Weighted clusters for a compass-type model on the J₁–J₂ face-centred cubic lattice, K = (1, 0.3)

Spins 1/2 with Pauli matrices σ = (X, Y, Z) sit on the infinite J₁–J₂ face-centred cubic lattice. Its 3D cell has one site (A), and A(1,0,0) is A shifted by (1,0,0) cells. Each cell's nine bonds form two symmetry classes:
class 1, K₁ = 1: x-bonds A–A(1,0,0), A–A(0,1,0), A–A(0,0,1), A–A(1,−1,0), A–A(1,0,1), A–A(0,1,1) (first neighbours, making a connected net)
class 2, K₂ = 0.3: y-bonds A–A(1,1,1), A–A(1,−1,1), A–A(1,−1,−1) (second neighbours, making separate nets)
H = Σ K σᵞᵢσᵞⱼ counts each bond once. Here γ is the bond's own axis. Bound the ground-state energy per site, e.

Bounds are rounded outwards (lower ones down, upper ones up). Unless stated otherwise, gaps and percentages come from the printed numbers.

Let k₁, k₂ be the means of ⟨σᵞσᵞ⟩ over each class. Then e = 6k₁ + 0.9 k₂. A site's half of its bonds splits by axis into anticommuting sums, with norms (6, 0.9) at A. Their squares add, so e ≥ −√(6² + 0.9²) ≥ −6.0672.

Any state bounds e from above. These repeat a unit along the given cell vectors, perhaps with commuting or disjoint gates on top, so that interval arithmetic can evaluate them on the infinite lattice.
optimized unit | repeated by | e ≤
two unentangled spins | (1,0,0) (1,−1,1) (0,1,1) | −2 + 10⁻⁶
two spins with 18 commuting gates exp(−iθSᶻSᶻ), one a bond, in local axes | (1,0,0) (1,−1,1) (0,1,1) | −2.0168
one 16-site cluster | (3,0,1) (1,−2,1) (0,2,2) | −2.0049
one 16-site cluster joined by four 4-site gates | (3,0,1) (1,−2,1) (0,2,2) | −2.0049

For Anderson's cluster bound, spread one cell's total couplings, 6 for k₁ and 0.9 for k₂, over the matching terms in a cluster, to make an operator W. Averaged over its symmetry copies, ⟨W⟩ = e in the ground state, so e ≥ λ for its lowest eigenvalue λ. The weights can be tuned, and other terms added with weights that cancel over equivalent places, since neither changes that average. These are six of 50 clusters tried with tuned weights, each the best trade-off of bound and simplicity in its size range, except II, picked as a weaker contrast:
I, a tetrahedron with one of its 36 neighbours: A, A(1,0,0), A(0,0,−1), A(0,−1,−1), A(−1,0,−1)
II, a 6-site simplex: A, A(1,0,0), A(0,0,−1), A(1,−1,0), A(0,−1,−1), A(1,−1,−1)
III, a class-1 triangle with four of its 31 neighbours: A, A(1,0,0), A(0,0,−1), A(0,1,0), A(−1,1,1), A(2,1,1), A(−1,1,−2)
IV, a 5-site simplex with four of its 38 neighbours: A, A(1,0,0), A(0,0,−1), A(1,−1,0), A(0,−1,−1), A(0,1,0), A(0,−1,0), A(1,0,1), A(−1,0,−1)
V, a triangle with eight of its 34 neighbours: A, A(1,0,0), A(0,−1,−1), A(0,0,−1), A(1,−1,0), A(−1,0,0), A(0,1,1), A(0,1,0), A(0,−1,0), A(1,0,1), A(−1,0,−1)
VI, a 6-site simplex with eight of its 38 neighbours: A, A(1,0,0), A(0,0,−1), A(1,−1,0), A(0,−1,−1), A(1,−1,−1), A(0,1,0), A(0,−1,0), A(1,0,1), A(1,0,−1), A(−1,0,−1), A(2,−1,0), A(0,−1,−2), A(1,−2,−1)

The table has certified lower bounds on e, with the number of free weights in brackets. The gap is from a row's best bound to the best trial state's energy, relative to that energy's magnitude, 2.0168.
cluster | sites | bonds by class | equal weights | tuned weights | added pair terms | added four-site terms | gap | seconds
I | 5 | 8+1 | −3.1734 | −2.2705 (4) | −2.2705 (12) | −2.2705 (27) | 13% | 0.1
II | 6 | 12+3 | −2.6313 | none free | none free | none free | 30% | 0.2
III | 7 | 6+3 | −2.2788 | −2.2705 (1) | −2.2705 (3) | −2.2705 (6) | 13% | 0.2
IV | 9 | 20+6 | −2.5289 | −2.1585 (4) | −2.1371 (12) | −2.1262 (114) | 5.4% | 7
V | 11 | 26+9 | −2.3987 | −2.1323 (12) | −2.1168 (48) | not run | 5.0% | 4
VI | 14 | 36+15 | −2.1566 | −2.1049 (2) | −2.0808 (6) | not run | 3.2% | 12
On VI, tuned weights close 37% of the gap from −2.1566 and added pair terms 17%. The 5 sites of I beat the 6 of II by 0.3608.

Number the sites of VI from 1 to 14. Each row's terms share its weight evenly.
for | terms | equal weight | mean in a ground state of that W | tuned weight
k₁ | 1–2, 1–3, 1–4, 1–5, 2–3, 2–4, 2–6, 3–5, 3–6, 4–5, 4–6, 5–6 | 2 | 0.143 | 2.49
k₁ | 1–7, 1–8, 1–9, 1–11, 2–7, 2–9, 2–10, 2–12, 3–7, 3–10, 3–11, 3–13, 4–8, 4–9, 4–12, 4–14, 5–8, 5–11, 5–13, 5–14, 6–10, 6–12, 6–13, 6–14 | 4 | −0.554 | 3.51
k₂ | 1–6, 2–5, 3–4 | 0.18 | −0.585 | 0.26
k₂ | 7–9, 7–10, 7–11, 8–9, 8–11, 8–14, 9–12, 10–12, 10–13, 11–13, 12–14, 13–14 | 0.72 | −0.169 | 0.64
Equal weights let k₁ be −0.554 on 1–7 but 0.143 on the equivalent 1–2. Tuning gives these two terms the weights 0.15 and 0.21, and both means become −0.310 in a mixture of the tuned W's lowest states. With these rounded weights, interval Cholesky factorization proves W ≥ −2.1049, so e ≥ −2.1049.

That optimum still tells apart operators that the lattice makes equivalent. Added terms equalize the sets (a) and (b) in turn, each the best of up to four tried, using two of the four further free weights.
set | added terms | mean just before its turn | weight
(a) | X₁X₆, X₃X₄, X₂X₅ | 1.000 | 0.23
(a) | X₇X₉, X₇X₁₀, X₈X₉, X₈X₁₄, X₉X₁₂, X₁₀X₁₂, X₇X₁₁, X₈X₁₁, X₁₁X₁₃, X₁₀X₁₃, X₁₃X₁₄, X₁₂X₁₄ | 0.874 | −0.23
(b) | Z₁Z₆, Z₃Z₄, Z₂Z₅ | 0.125 | 0.1
(b) | Z₇Z₉, Z₇Z₁₀, Z₈Z₉, Z₈Z₁₄, Z₉Z₁₂, Z₁₀Z₁₂, Z₇Z₁₁, Z₈Z₁₁, Z₁₁Z₁₃, Z₁₀Z₁₃, Z₁₃Z₁₄, Z₁₂Z₁₄ | 0.083 | −0.1
The four earlier weights are now 2.53, 3.47, 0.35, 0.55. With this rounding, W ≥ −2.0814, so e ≥ −2.0814, a gain of 0.0235. With unrounded weights, the two steps bring 91% and 9% of the gain. The table's −2.0808 comes from a separate certificate, with all six free weights tuned to seven decimals.

The best lower bound is the table's entry for VI with added pair terms, whose certificate isn't printed. So −2.0808 ≤ e ≤ −2.0168, which is 0.0168 to 0.0808 below the unentangled state's −2.
uncertified mean | optimum of cluster VI | best trial state | difference × coefficient in e
k₁ | −0.3170 | −0.3306 | −0.0816
k₂ | −0.1989 | −0.0372 | 0.1455
The last column adds up to 0.0639, which differs from cluster VI's gap of 0.0640 owing to rounding.

Retuning cluster V, without added terms, at other values of K₂ gives these bounds, beside its uncertified means:
K₂ | e ≥ | k₁ | k₂
−0.3 | −2.1323 | −0.31 | 0.33
−0.1 | −2.0126 | −0.33 | 0.09
0.1 | −2.0126 | −0.33 | −0.09
0.5 | −2.4191 | −0.25 | −0.61
0.7 | −2.8356 | −0.21 | −0.76
1.1 | −3.8289 | −0.16 | −0.87
Used as a trial state at another K₂, the original ground state has energy e + (3k₂)(K₂ − 0.3), which can't be below that row's bound. Since e ≤ −2.0168, K₂ = 0.5 gives k₂ ≥ (−2.4191 + 2.0168)/0.6 ≥ −0.671 and K₂ = 0.1 gives k₂ ≤ (−2.0126 + 2.0168)/(−0.6) ≤ −0.007.